Limits on short-range order in an alloy on the star lattice

The infinite star lattice has sites (0,−5), (−5,0), (5,0), (3,1), (1,3), (0,5), repeated with periods (4,4) and (−4,8), with metric R² = x² + xy + y². A fraction θ of the sites hold solute atoms (n = 1), and the rest host atoms (n = 0). Each symmetry class of pairs has a mean P = ⟨nᵢnⱼ⟩ and a Warren–Cowley parameter α = (P − θ²)/(θ − θ²).

class | R² | example | pairs per site
1 | 3 | (5,0) to (3,1) | 1
2 | 4 | (3,1) to (1,3) | 1/2
3 | 13 | (5,0) to (1,3) | 2
4 | 25 | (5,0) to (0,5) | 1

Bound α₄ from both sides, over all arrangements with (θ, α₁, α₂, α₃) = (1/2, 0.75, −0.6, −0.8), (1/2, −0.3, 0.8, −0.2), (1/2, 0.7, −0.25, −0.4), (1/4, 0, 0.05, −0.25) or (1/2, 0.2, −0.5, −0.6).

An inequality that holds in every state of a small cluster can be averaged over all the cluster's symmetry images. That makes it a linear constraint on the moments (θ, P₁, P₂, P₃, P₄) in any configuration, periodic or not. Below, a, b, c, … are the values on a cluster's sites, in order, and brackets give the classes of their pairs. Coexisting domains of periodic structures attain any weighted mean of their moments.

For (1/2, 0.75, −0.6, −0.8), P = (1 + α)/4.
On the equilateral triangle a (4,−1), b (5,0), c (3,1) [all pairs in class 1], the integer N = a+b+c has ⟨N⟩ = 3θ and ⟨N²⟩ = 3θ + 6P₁, so (N−1)(N−2) ≥ 0 gives L₁ = 1 − 3θ + 3P₁ ≥ 0.
P₁ = (3θ + L₁ − 1)/3 ≥ 1/6, so α₁ ≥ −1/3. Let I be solute atoms only where x ≡ 0 mod 2 (6-site cell), with moments (1/3, 0, 1/3, 0, 0). Let II be host atoms only where x + y ≡ 0 mod 2 (6-site cell), with moments (2/3, 1/3, 2/3, 1/3, 1/3). The mixture (1/2) I + (1/2) II attains it.
On (5,0), (3,1) [in class 1], L₂ = ⟨a(1−b)⟩ = θ − P₁ ≥ 0.
P₁ = θ − L₂ ≤ 1/2, so α₁ ≤ 1. Let III be the pure host, with moments (0, 0, 0, 0, 0). Let IV be the pure solute, with moments (1, 1, 1, 1, 1). The mixture (1/2) III + (1/2) IV attains it.

Now fix α₁ = 0.75, so that P₁ = 7/16.
Trivially P₂ ≥ 0, so α₂ ≥ −1. Let V be solute atoms only where x − y ≡ 1, 2 mod 6 (6-site cell), with moments (1/2, 1/6, 0, 1/3, 1/3). Let VI be solute atoms only where x − y ≡ 2 mod 3 (6-site cell), with moments (1/2, 1/2, 0, 0, 0). The mixture (3/16) V + (13/16) VI attains it.
On (3,1), (1,3) [in class 2], L₃ = ⟨b(1−a)⟩ = θ − P₂ ≥ 0.
P₂ = θ − L₃ ≤ 1/2, so α₂ ≤ 1. The mixture (7/16) III + (3/16) II + (3/8) IV attains it.

Now fix α₂ = −0.6, so that P₁ = 7/16 and P₂ = 1/10.
On the triangle a (5,0), b (3,1), c (1,3) [ab in class 1; bc in 2; ac in 3], (a−b+c)(a−b+c−1) ≥ 0 gives L₄ = θ − P₁ − P₂ + P₃ ≥ 0.
P₃ = P₁ + P₂ + L₄ − θ ≥ 3/80, so α₃ ≥ −17/20. The mixture (9/80) I + (4/5) VI + (3/40) II + (1/80) IV attains it.
On the sites of L₄, (b+c−a)(b+c−a−1) ≥ 0 gives L₅ = θ − P₁ + P₂ − P₃ ≥ 0.
P₃ = θ − P₁ + P₂ − L₅ ≤ 13/80, so α₃ ≤ −7/20. The mixture (1/10) III + (3/16) V + (49/80) VI + (1/10) IV attains it.

Now fix α₃ = −0.8, so that P₁ = 7/16, P₂ = 1/10 and P₃ = 1/20.
On (5,0), (3,1), (0,5) [ab in 1; bc in 3; ac in 4], (a+b+c−1)(a+b+c−2) ≥ 0 gives L₆ = 1 − 3θ + P₁ + P₃ + P₄ ≥ 0.
P₄ = 3θ + L₆ − 1 − P₁ − P₃ ≥ 1/80, so α₄ ≥ −19/20. Let VII be solute atoms only at (3,−4), (−1,−3), (4,−1), (7,0), (−4,1), (1,3), (−3,4), (0,5), (5,7), with periods (12,0), (0,12) (18-site cell), with moments (1/2, 1/6, 0, 1/3, 0). Let VIII be solute atoms only where x − y ≡ 2, 5, 17, 19, 31, 34, 38, 46 mod 48 (24-site cell), with moments (1/2, 1/3, 1/3, 1/6, 0). The mixture (3/80) I + (3/160) VII + (3/16) VIII + (23/32) VI + (3/80) II attains it.
On the sites of L₆, (b+c−a)(b+c−a−1) ≥ 0 gives L₇ = θ − P₁ + P₃ − P₄ ≥ 0.
P₄ = θ − P₁ + P₃ − L₇ ≤ 9/80, so α₄ ≤ −11/20. Let IX be solute atoms only where x ≡ 0, 5, 7 mod 12 (18-site cell), with moments (1/3, 0, 1/3, 0, 1/3). Let X be solute atoms only where x + y ≡ 0, 3, 5 mod 8 (12-site cell), with moments (1/2, 1/6, 1/6, 1/6, 1/2). Let XI be host atoms only where x ≡ 0, 5, 7 mod 12 (18-site cell), with moments (2/3, 1/3, 2/3, 1/3, 2/3). The mixture (21/160) IX + (3/80) X + (31/40) VI + (3/160) XI + (3/80) IV attains it. These bounds on α₄ span 20% of a lone pair's range, −1 to 1. They rule out α₄ = 0.

For (1/2, −0.3, 0.8, −0.2), P = (1 + α)/4, so P₁ = 7/40, P₂ = 9/20 and P₃ = 1/5.
P₄ = 3θ + L₆ − 1 − P₁ − P₃ ≥ 1/8, so α₄ ≥ −1/2. Let XII be solute atoms only where x − y ≡ 1, 2, 3 mod 8 (12-site cell), with moments (1/2, 1/6, 1/3, 1/3, 0). The mixture (3/8) I + (9/40) XII + (1/40) VI + (3/8) II attains it.
On the sites of L₆, (a+b−c)(a+b−c−1) ≥ 0 gives L₈ = θ + P₁ − P₃ − P₄ ≥ 0.
P₄ = θ + P₁ − P₃ − L₈ ≤ 19/40, so α₄ ≤ 9/10. Let XIII be solute atoms only where x ≡ 1 mod 4 (6-site cell), with moments (1/3, 0, 0, 1/6, 1/6). The mixture (3/20) XIII + (3/8) IX + (9/20) XI + (1/40) IV attains it. These bounds on α₄ span 70% of a lone pair's range, −1 to 1.

For (1/2, 0.7, −0.25, −0.4), P = (1 + α)/4, so P₁ = 17/40, P₂ = 3/16 and P₃ = 3/20.
On the sites of L₆, (a−b+c)(a−b+c−1) ≥ 0 gives L₉ = θ − P₁ − P₃ + P₄ ≥ 0.
P₄ = P₁ + P₃ + L₉ − θ ≥ 3/40, so α₄ ≥ −7/10. Let XIV be solute atoms only where x − y ≡ 1, 3 mod 8 (12-site cell), with moments (1/3, 1/6, 1/3, 1/6, 0). The mixture (9/40) XIV + (9/160) VII + (9/80) VIII + (17/32) VI + (3/40) IV attains it.
P₄ = θ − P₁ + P₃ − L₇ ≤ 9/40, so α₄ ≤ −1/10. The mixture (3/32) III + (9/80) IX + (9/80) X + (11/20) VI + (21/160) IV attains it. These bounds on α₄ span 30% of a lone pair's range, −1 to 1. They rule out α₄ = 0.

For (1/4, 0, 0.05, −0.25), P = (1 + 3α)/16, so P₁ = 1/16, P₂ = 23/320 and P₃ = 1/64.
Trivially P₄ ≥ 0, so α₄ ≥ −1/3. Let XV be solute atoms only at (9,−25), (7,−19), (7,0), (17,0), (−9,1), (1,3), (−24,5), (0,19), with periods (4,4), (36,−36) (36-site cell), with moments (2/9, 0, 0, 0, 0). The mixture (57/320) III + (9/20) XV + (69/320) I + (3/64) VII + (7/64) VI attains it.
P₄ = θ − P₁ + P₃ − L₇ ≤ 13/64, so α₄ ≤ 3/4. Let XVI be solute atoms only at (−1,−3), (4,−3), (7,0), (−4,3), (1,3), (1,8), with periods (8,8), (−8,16) (24-site cell), with moments (1/4, 0, 0, 0, 1/4). The mixture (39/160) III + (2/5) XVI + (27/160) IX + (3/32) X + (3/32) VI attains it. These bounds on α₄ span 81% of a lone pair's range, −1/3 to 1.

For (1/2, 0.2, −0.5, −0.6), P = (1 + α)/4, so P₁ = 3/10, P₂ = 1/8 and P₃ = 1/10.
On a (1,−4), b (−1,−3), c (−3,−1), d (4,−1), e (−5,0), f (−4,1), g (3,1), k (−4,3), l (1,3), m (−3,4), o (−1,4), p (−5,5), r (0,5), add these lines, whose means follow the arrows:
  −(a + d) − 2(b + e + g + p + r) − 3(c + l) − 4(f + k + m + o) → −34θ
  2km + ab + ce + cf + dg + ef + kp + lo + lr + mp + or → 12P₁
  bc + fk + gl + mo → 4P₂
  ac + be + bf + ck + dl + ek + fm + fp + go + gr + ko + lm + mr + op → 14P₃
  af + cm + do + kl → 4P₄
  fo − ad → 0, in a further class 5, with R² = 27
Over 2¹³ states the least sum is −11, so L₁₀ = 11 − 34θ + 12P₁ + 4P₂ + 14P₃ + 4P₄ ≥ 0.
P₄ = (34θ + L₁₀ − 11 − 12P₁ − 4P₂ − 14P₃)/4 ≥ 1/8, so α₄ ≥ −1/2. Let XVII be solute atoms only at (0,−5), (5,−5), (−9,−4), (13,−4), (−1,−3), (4,−3), (−8,−1), (9,−1), (−7,0), (7,0), (−4,1), (3,1), (−4,3), (1,3), (−3,4), (11,4), (7,5), (12,5), (5,7), (12,7), (−9,8), (1,8), (−8,9), (−1,9), with periods (20,−16), (4,16) (48-site cell), with moments (1/2, 1/6, 5/24, 1/6, 5/24). The mixture (3/5) XVII + (2/5) VI attains it.
P₄ = θ − P₁ + P₃ − L₇ ≤ 3/10, so α₄ ≤ 1/5. The mixture (3/80) IX + (21/40) X + (2/5) VI + (3/80) XI attains it. These bounds on α₄ span 35% of a lone pair's range, −1 to 1.

The searches whose results were kept took 0.4 s.